Handy–Bessis bounds for the asymmetric double well 2x⁸ − 0.5x⁵ − 6x³ + 4x

A particle on the whole line has H = ½p² + V, with V = 2x⁸ − 0.5x⁵ − 6x³ + 4x and ħ = m = 1. V has a local minimum of −1.24 at x ≈ −0.461; a local minimum of −0.502 at x ≈ 1.01; a local maximum of 1.25 at x ≈ 0.469. Bound the lowest level, E₀.

Bounds, including derived ones, are rounded outwards (lower ones down, upper ones up). Widths come from the printed numbers.

The lowest state has no node, so μₜ = ∫xᵗψ dx are the moments of a positive measure. For a test function h, (H − E)h = R with
  R = −0.5h″ + (2x⁸ − 0.5x⁵ − 6x³ + 4x − E)h.
At E = E₀, ∫Rψ dx = 0. Taking h = xᵗ gives
  2μₜ₊₈ − 0.5μₜ₊₅ − 6μₜ₊₃ + 4μₜ₊₁ − Eμₜ − 0.5t(t − 1)μₜ₋₂ = 0
With μ₀ = 1, in terms of E, μ₁, μ₂, μ₃, μ₄, μ₅, μ₆ and μ₇,
  μ₈ = 0.5E − 2μ₁ + 3μ₃ + 0.25μ₅
  μ₉ = 0.5Eμ₁ − 2μ₂ + 3μ₄ + 0.25μ₆
  μ₁₀ = 0.5 + 0.5Eμ₂ − 2μ₃ + 3μ₅ + 0.25μ₇
  μ₁₁ = (2E + 16μ₁ + 12μ₃ + 8Eμ₃ − 32μ₄ + μ₅ + 48μ₆)/16

Their Hankel matrix must be positive. For instance,
  μ₆μ₈ − μ₇² = 0.5Eμ₆ − 2μ₁μ₆ + 3μ₃μ₆ + 0.25μ₅μ₆ − μ₇² ≥ 0
Where that fails, some h has R > 0, which the integral above forbids at E₀. At E = 0,
  h = x⁶ − 2x⁵ − 2x⁴ + 5x³ − x² − 3x + 4.8
  h″ = 30x⁴ − 40x³ − 24x² + 30x − 2
  R = 2x¹⁴ − 4x¹³ − 4x¹² + 9.5x¹¹ − x¹⁰ − 11x⁹ + 19.1x⁸ + 16.5x⁷ − 36.5x⁶ − 4.4x⁵ + 23x⁴ − 12.8x³ + 4.2x + 1
R is positive, with minimum 0.23 at x ≈ −0.265. As h > 0 too, the local energy E + R/h exceeds E, and E₀ > 0 (Barta).
At E = 0.8,
  h = x⁸ − 2.2x⁷ − 3.6x⁶ + 9.6x⁵ + 2.2x⁴ − 14.2x³ + 7.5x² + 6.5x − 9.54
  h″ = 56x⁶ − 92.4x⁵ − 108x⁴ + 192x³ + 26.4x² − 85.2x + 15
  R = 2x¹⁶ − 4.4x¹⁵ − 7.2x¹⁴ + 18.7x¹³ + 5.5x¹² − 32.6x¹¹ + 23.4x¹⁰ + 37.5x⁹ − 79.18x⁸ − 29.59x⁷ + 95.23x⁶ + 7.09x⁵ − 43.56x⁴ + 2.6x³ + 6.8x² − 0.76x + 0.132
R is positive, with minimum 0.065 at x ≈ −0.631. Here h changes sign at x ≈ −1.19 and 1.44. Kept only where h < 0, so that hR < 0, the test function is a trial state of energy below E, so E₀ < 0.8.
The table has the best bounds found as more moments are used, each with an exactly checked h. Diagonalization guides the search for E. The interval's width is relative to the first excitation energy, E₁ − E₀ ≈ 2.17.

moments up to | matrix size | E₀ | width | seconds
x⁸ | 5 | ≥ −1.3 | — | 0.02
x¹⁰ | 6 | ≥ −1.3 | — | 0.03
x¹² | 7 | ≥ −0.7 | — | 0.03
x¹⁴ | 8 | [0.22, 1.9] | 0.77 | 0.05
x¹⁶ | 9 | [0.37, 0.77] | 0.18 | 0.06
x²⁰ | 11 | [0.607, 0.677] | 0.032 | 0.09
x²⁴ | 13 | [0.6489, 0.6558] | 0.0032 | 0.1
x²⁸ | 15 | [0.6521, 0.6545] | 0.0011 | 0.2
x³² | 17 | [0.65286, 0.65317] | 1.4×10⁻⁴ | 0.3
x⁴⁰ | 21 | [0.653035, 0.6530447] | 4.5×10⁻⁶ | 0.5

Any positive factor may multiply both the measure and the test function, which changes the recursion. With moments up to x²⁰, and factors scaled to the diagonalized state's size:

factor | E₀ | width
exp(−0.5x²) | [0.628, 0.664] | 0.017
exp(−x²) | [0.633, 0.668] | 0.016
exp(−3x²) | [0.627, 0.665] | 0.018
exp(−0.4x⁴) | [0.629, 0.660] | 0.014
exp(−x⁴) | [0.637, 0.664] | 0.012
exp(−3x⁴) | ≤ 0.83 | —

With the factor exp(−x⁴),
  R = −0.5h″ + 4x³h′ + (2x⁸ − 8x⁶ − 0.5x⁵ − 6x³ + 6x² + 4x − E)h
  2μₜ₊₈ − 8μₜ₊₆ − 0.5μₜ₊₅ − 6μₜ₊₃ + 2(2t + 3)μₜ₊₂ + 4μₜ₊₁ − Eμₜ − 0.5t(t − 1)μₜ₋₂ = 0
At E = 0.53,
  h = x⁸ + 3x⁷ − 2x⁶ − 8.4x⁵ + 7x⁴ + 12x³ − 6.3x² − 6.6x + 9.82
  h′ = 8x⁷ + 21x⁶ − 12x⁵ − 42x⁴ + 28x³ + 36x² − 12.6x − 6.6
  h″ = 56x⁶ + 126x⁵ − 60x⁴ − 168x³ + 84x² + 72x − 12.6
  R = 2x¹⁶ + 6x¹⁵ − 12x¹⁴ − 41.3x¹³ + 28.5x¹² + 86.2x¹¹ − 44.4x¹⁰ + 5.3x⁹ + 65.91x⁸ − 214.04x⁷ − 53.8x⁶ + 218.342x⁵ + 25.69x⁴ − 72.48x³ − 6.141x² + 6.778x + 1.0954
R is positive, with minimum 0.024 at x ≈ −0.228. Also h > 0, so E₀ > 0.53.
At E = 1.1,
  h = x⁶ + 2x⁵ − 3x⁴ − 5.5x³ + 4.2x² + 3.7x − 5.8
  h′ = 6x⁵ + 10x⁴ − 12x³ − 16.5x² + 8.4x + 3.7
  h″ = 30x⁴ + 40x³ − 36x² − 33x + 8.4
  R = 2x¹⁴ + 4x¹³ − 14x¹² − 27.5x¹¹ + 31.4x¹⁰ + 46.9x⁹ − 24.45x⁸ + 42.3x⁷ + 18.45x⁶ − 135.5x⁵ + 2.9x⁴ + 74.65x³ − 6.62x² − 10.77x + 2.18
R is positive, with minimum 0.081 at x ≈ 0.288. Here h changes sign at x ≈ −2.02 and 1.43, so E₀ < 1.1.

moments up to | E₀ with this factor | width | seconds
x⁸ | ≥ −70.1 | — | 0.03
x¹⁰ | [−18.2, 2.7] | 9.6 | 0.04
x¹² | [−4.6, 2.0] | 3.0 | 0.05
x¹⁴ | [0.02, 0.99] | 0.45 | 0.06
x¹⁶ | [0.56, 0.80] | 0.11 | 0.06
x²⁰ | [0.637, 0.664] | 0.012 | 0.1
x²⁴ | [0.6514, 0.6537] | 0.0011 | 0.2
x²⁸ | [0.65290, 0.653084] | 8.5×10⁻⁵ | 0.2
x³² | [0.653031, 0.6530449] | 6.4×10⁻⁶ | 0.3
x⁴⁰ | [0.65304188, 0.65304196] | 3.7×10⁻⁸ | 0.5

E₀ is concave in the coefficient of x⁸ in V, with slope ⟨x⁸⟩. The same method gives E₀ ≥ 0.6433387 at 1.9 and E₀ ≥ 0.6620599 at 2.1. The chords to E₀ ≤ 0.65304196 at 2 put ⟨x⁸⟩ in [0.0901, 0.0971], and diagonalization gives 0.0934.

Let E* be the lowest level for V = 2x⁸ − 0.5x⁵ − 3x³ + 4x. With test functions exp(−x⁴) h,
  R = −0.5h″ + 4x³h′ + (2x⁸ − 8x⁶ − 0.5x⁵ − 3x³ + 6x² + 4x − E)h
  2μₜ₊₈ − 8μₜ₊₆ − 0.5μₜ₊₅ − 3μₜ₊₃ + 2(2t + 3)μₜ₊₂ + 4μₜ₊₁ − Eμₜ − 0.5t(t − 1)μₜ₋₂ = 0
  μ₈ = 0.5E − 2μ₁ − 3μ₂ + 1.5μ₃ + 0.25μ₅ + 4μ₆
  μ₉ = 0.5Eμ₁ − 2μ₂ − 5μ₃ + 1.5μ₄ + 0.25μ₆ + 4μ₇
  μ₁₀ = 0.5 + 2E − 8μ₁ − 12μ₂ + 0.5Eμ₂ + 4μ₃ − 7μ₄ + 2.5μ₅ + 16μ₆ + 0.25μ₇
At E = 0,
  h = x⁶ − x⁵ + 2x⁴ + 4x³ − 2.7x² − 5.7x + 7.1
  h′ = 6x⁵ − 5x⁴ + 8x³ + 12x² − 5.4x − 5.7
  h″ = 30x⁴ − 20x³ + 24x² + 24x − 5.4
  R = 2x¹⁴ − 2x¹³ − 4x¹² + 15.5x¹¹ − 20.9x¹⁰ − 47.4x⁹ + 66.8x⁸ + 18.95x⁷ − 25.95x⁶ + 84.55x⁵ − 19.7x⁴ − 79.1x³ + 7.8x² + 16.4x + 2.7
R is positive, with minimum 0.15 at x ≈ −0.258. Also h > 0, so E* > 0.
At E = 0.7,
  h = x⁶ + 2x⁵ − x⁴ − 2.5x³ + x² + 2.6x − 1.5
  h′ = 6x⁵ + 10x⁴ − 4x³ − 7.5x² + 2x + 2.6
  h″ = 30x⁴ + 40x³ − 12x² − 15x + 2
  R = 2x¹⁴ + 4x¹³ − 10x¹² − 21.5x¹¹ + 9x¹⁰ + 22.7x⁹ + 14.25x⁸ + 37.7x⁷ + 3.5x⁶ − 52.65x⁵ − 18.1x⁴ + 16.25x³ + 6.7x² − 0.32x + 0.05
R is positive, with minimum 0.046 at x ≈ 0.0222. Here h changes sign at x ≈ −1.95 and 0.624, so E* < 0.7.
Moments up to x⁴⁰ put E* in [0.36946388, 0.36946392], and E* − E₀ in [−0.28357808, −0.28357796].